Replacing the long-range repulsion in bicyclo[3.1.0]hexatriene by a short-range lower bound

The molecule is C₆H₄, with the SMILES C1=CC2=CC2=C1. Its six carbons, numbered in that order, have one π orbital each, and the seven bonds are 1–2–3–4–5–6, 1–6 and 3–5. The Hamiltonian is H = −t Σ hᵢⱼ + U Σ nᵢ↑nᵢ↓ + Σ Vᵢⱼ(nᵢ − 1)(nⱼ − 1), where hᵢⱼ = Σσ (c†ᵢσ cⱼσ + h.c.) hops along a bond. Here t = 2.4 eV and U = 11.13 eV. The geometry is idealized as flat, with bonds of 1.4 Å and regular rings. The last sum has each pair of atoms once. At r Å apart, Vᵢⱼ is the Mataga–Nishimoto form U/(1 + Ur/14.4) rounded to 0.01 eV, which at the shortest distances gives 5.35 eV at 1.40 Å, 4.05 eV at 2.265 Å and 3.53 eV at 2.78 Å.

E₀ is the lowest energy of this finite Pariser–Parr–Pople model with six π electrons. How much of the repulsion can a short-range model keep, while staying below it as an operator?

Bounds are rounded outwards (lower ones down, upper ones up), and the uniform repulsion W is rounded down. Errors come from the printed numbers.

Up to one-body terms the repulsion is ½Σᵢⱼ Vᵢⱼnᵢnⱼ, with Vᵢᵢ = U. Its rows for inequivalent atoms are:
atom 1: 11.13, 5.35, 4.05, 3.09, 4.05, 5.35
atom 2: 5.35, 11.13, 5.35, 3.53, 4.05, 4.05
atom 3: 4.05, 5.35, 11.13, 5.35, 5.35, 4.05
atom 4: 3.09, 3.53, 5.35, 11.13, 5.35, 3.53

Put xᵢ = nᵢ − ρᵢ, with ρ = (1, 1.1, 0.97, 0.86, 0.97, 1.1) rounded from the symmetry-averaged density of H's numerical ground state, so that Σxᵢ = 0; all eigenvalues below are on such neutral vectors. If V − W is positive semidefinite on them, dropping ½x·(V − W)x can only lower the energy. This is Onsager's argument, and it leaves the repulsion W and a one-body potential. The simpler model's ground state, tried in the full H, also gives an upper bound. A uniform on-site W can be as large as V's least eigenvalue, 4.847 eV, whose charge pattern is (0.52, −0.46, 0.34, −0.28, 0.34, −0.46). With W = 4.84 eV, the dropped term's mean in H's numerical ground state is spread over V's eigenvectors as follows.

eigenvalue v | ⟨x²⟩ along it | ½(v − 4.84)⟨x²⟩
4.847 | 0.6372 | 0.002
4.977 | 0.4859 | 0.033
5.738 | 0.4614 | 0.207
7.883 | 0.2417 | 0.368
9.588 | 0.2087 | 0.495

A small semidefinite program then chooses, for each of two ranges, a W that is positive semidefinite on neutral vectors and makes that mean nearly least, and V − W ⪰ 0 is checked exactly after rounding. The table has one entry of each symmetry class where some W isn't 0.

atom or pair | V | W on-site | W up to one bond
1 | 11.13 | 4.75 | 6.78
2 | 11.13 | 4.64 | 7.07
3 | 11.13 | 5.08 | 7.06
4 | 11.13 | 5.08 | 7.80
1–2 | 5.35 | 0 | 1.37
2–3 | 5.35 | 0 | 1.30
3–4 | 5.35 | 0 | 1.88
3–5 | 5.35 | 0 | 1.29

Each interacting model's energy is certified by Cholesky factorization in every spin sector, in about 0.04 s. The best determinant found gives −10.887 eV, which is 1.393 eV above the last row's upper bound. Errors are measured from that bound, as shares of this correlation energy.

W | largest eigenvalue of V − W | dropped term's mean in H's state | Σ⟨nᵢ↑nᵢ↓⟩ in the simpler model | E₀ ≥ | E₀ ≤ | lower bound's error
none (Hartree) | 9.59 | 6.030 | 1.51 | −19.764 | −10.851 | 537%
uniform on-site | 4.75 | 1.105 | 1.13 | −13.487 | −12.165 | 87%
on-site | 4.69 | 1.064 | 1.12 | −13.443 | −12.166 | 83%
up to one bond | 0.76 | 0.161 | 1.05 | −12.445 | −12.276 | 12%
all of V | 0.00 | 0.000 | 1.04 | −12.281 | −12.280 | –

Cutting V off in the fluctuations x, while keeping the one-body potential, isn't safe. Taking U alone or U and the bonds' Vᵢⱼ as W leaves least eigenvalues of −6.28 and −8.13 eV in V − W, and gives energies of about −8.145 and −12.307 eV, the first of which is above E₀.